First hole band in a continuum model of twisted bilayer WS₂ at 3.7°, with a 20 meV bias

Take a moiré period of 4.9 nm and a mass of 0.4 mₑ, rounded so that a wave p = (h, j), in reciprocal vectors 60° apart, costs 209|p|² = 209(h² + hj + j²) meV. Summing over g = (1, 0), (−1, 1), (0, −1), and with illustrative couplings, one valley's holes see −22 Σ cos(g·r + 50°) + 10 in layer 1 and −22 Σ cos(g·r − 50°) − 10 in layer 2. Tunnelling out of layer 2 multiplies by −13 Σ exp(iq·r), over q = (−1/3, −1/3), (2/3, −1/3), (−1/3, 2/3). Bloch vector k has p = k + G + K in layer 1 and k + G − K in layer 2, with K = (1/3, 1/3). G is any reciprocal vector. With bands E₁(k) ≤ E₂(k) ≤ …, bound the first one's width W and the gap Δ = min E₂ − max E₁, and test whether the band is topological.

Bounds not marked as approximate are rounded outwards (lower ones down, upper ones up), scaled squared distances up and margins down. Percentages and bounds on W and Δ come from the printed numbers.

The potential is at least −52.5 and the tunnelling at most 39 in norm, so H ≥ 209|p|² − 91.5. Using that on the waves beyond a cutoff, in the Schur complement, gives a lower matrix to set against Ritz's. At Γ and ±K, combine each wave with its turns by 120°, which takes (1, 0) to (−1, 1), and by 240°, weighted by 1, ωᵐ and ω²ᵐ, with ω = exp(2πi/3). H conserves this rotation index m, and the waves with |p|² ≤ 1/3 give these small matrices:

k | m | layer: diagonal entry | size of coupling | lowest level ≤ | with more waves
Γ | 0 | 1: 209/3 + 10 − 22 cos 50° ≈ 65.53; 2: 209/3 − 10 − 22 cos 50° ≈ 45.53 | 26 | 27.7 | [24.2, 24.3]
Γ | 1 | 1: 209/3 + 10 − 22 cos 170° ≈ 101.33; 2: 209/3 − 10 − 22 cos 170° ≈ 81.33 | 13 | 75.0 | [69.0, 69.1]
Γ | 2 | 1: 209/3 + 10 − 22 cos 290° ≈ 72.14; 2: 209/3 − 10 − 22 cos 290° ≈ 52.14 | 13 | 45.8 | [44.8, 44.9]
K | 0 | 1: 209/3 + 10 − 22 cos 50° ≈ 65.53; 2: −10 | 13√3 | −16.2 | [−20.1, −20.0]
K | 1 | 1: 209/3 + 10 − 22 cos 290° ≈ 72.14 | – | 72.2 | [68.7, 68.8]
K | 2 | 1: 209/3 + 10 − 22 cos 170° ≈ 101.33 | – | 101.4 | [94.2, 94.3]
−K | 0 | 1: 10; 2: 209/3 − 10 − 22 cos 50° ≈ 45.53 | 13√3 | −0.9 | [−5.2, −5.1]
−K | 1 | 2: 209/3 − 10 − 22 cos 290° ≈ 52.14 | – | 52.2 | [49.3, 49.4]
−K | 2 | 2: 209/3 − 10 − 22 cos 170° ≈ 81.33 | – | 81.4 | [75.4, 75.5]

In the whole zone |k| ≤ 1/√3, and one lower matrix serves for all levels below 70 if the omitted waves lie higher:

waves | omitted waves at least | upper − lower for E₁ and E₂ at the corners
24 | 209(√(13/3) − 1/√3)² − 91.5 ≈ 381 | up to about 0.28
42 | 209(√(19/3) − 1/√3)² − 91.5 ≈ 694 | up to about 0.0031

The rotations and a mirror with complex conjugation leave 1/6 of the zone, a triangle with corners Γ = (0, 0), K′ = (2/3, −1/3) and K = (1/3, 1/3) (K′ is equivalent to −K). Cut it into cells, and let μ ≤ E₁ be the lower matrix's least eigenvalue. For any point c, μ − 209|k − c|² is concave in k, so its least value at the corners bounds the whole cell. With rounded entries, four triangles give E₁ ≥ −24.0:

corners | μ there | c | 209 × squared distance to c | least difference
Γ, (1/3, −1/6), (1/6, 1/6) | 24.2, 4.6, −5.3 | (0.2, 0.09) | 13.9, 10.4, 1.0 | −6.3
(1/6, 1/6), (1/3, −1/6), K | −5.3, 4.6, −20.1 | (0.33, 0.2) | 7.0, 27.9, 3.9 | −24.0
(1/3, −1/6), (1/2, 0), K | 4.6, −8.0, −20.1 | (0.33, 0.2) | 27.9, 7.3, 3.9 | −24.0
(1/3, −1/6), K′, (1/2, 0) | 4.6, −5.2, −8.0 | (0.57, −0.14) | 13.2, 5.9, 3.1 | −11.1

From above, freeze each cell's lowest state at its centre. Its energy is convex in k, so the corners prove E₁ ≤ 32.5:

corners | frozen state's energy there
Γ, (1/6, −1/12), (1/6, 1/6) | 32.5, 21.2, 1.2
(1/6, −1/12), (1/3, −1/6), (1/6, 1/6) | 19.4, 11.9, 4.4
(1/6, 1/6), (1/3, −1/6), K | −4.6, 23.9, −16.7
(1/3, −1/6), K′, K | 12.4, 16.7, 4.9

E₂ is bounded from below like E₁, after adding to the lower matrix a large multiple of the projector on the centre's lowest state, which has rank one. Conversely, E₁ ≤ −20.069 at K, E₁ ≥ 24.245 at Γ and E₂ ≤ 26.693 at about (0.531, −0.063), found by the bisection below, so Δ ≤ 2.448 and W ≥ 44.314. The slack is the distance to that, as a share of it. Now bisect the worst cell repeatedly, each half keeping its parent's bound if that is better. Here the corner values and distances aren't rounded.

triangles, at most | min E₁ ≥ | max E₁ ≤ | min E₂ ≥ | W ≤ | slack | time
4 | −23.7 | 32.5 | 23.5 | 56.2 | 27% | 80 ms
16 | −20.075 | 24.262 | 26.474 | 44.337 | 0.052% | 0.3 s
64 | −20.075 | 24.262 | 26.692 | 44.337 | 0.052% | 0.7 s

So 44.314 ≤ W ≤ 44.337 and 2.430 ≤ Δ ≤ 2.448 meV. The band is isolated, with Δ/W ≥ 0.054, and has m = 0, 0 and 0 at Γ, K and −K. Up to sign, their sum is the Chern number modulo 3, so that is a multiple of 3, perhaps zero.

As the bias (half of which is added to layer 1, and half taken from the last layer) varies from its 20 meV, these are the lowest state's m and the least margin by which it lies below the next:

bias | Γ | K | −K
0 | 0, by 22 | 0, by 71 | 0, by 71
5 | 0, by 22 | 0, by 75 | 0, by 66
15 | 0, by 21 | 0, by 84 | 0, by 58
40 | 0, by 17 | 0, by 105 | 0, by 40
80 | 0, by 13 | 0, by 139 | 0, by 21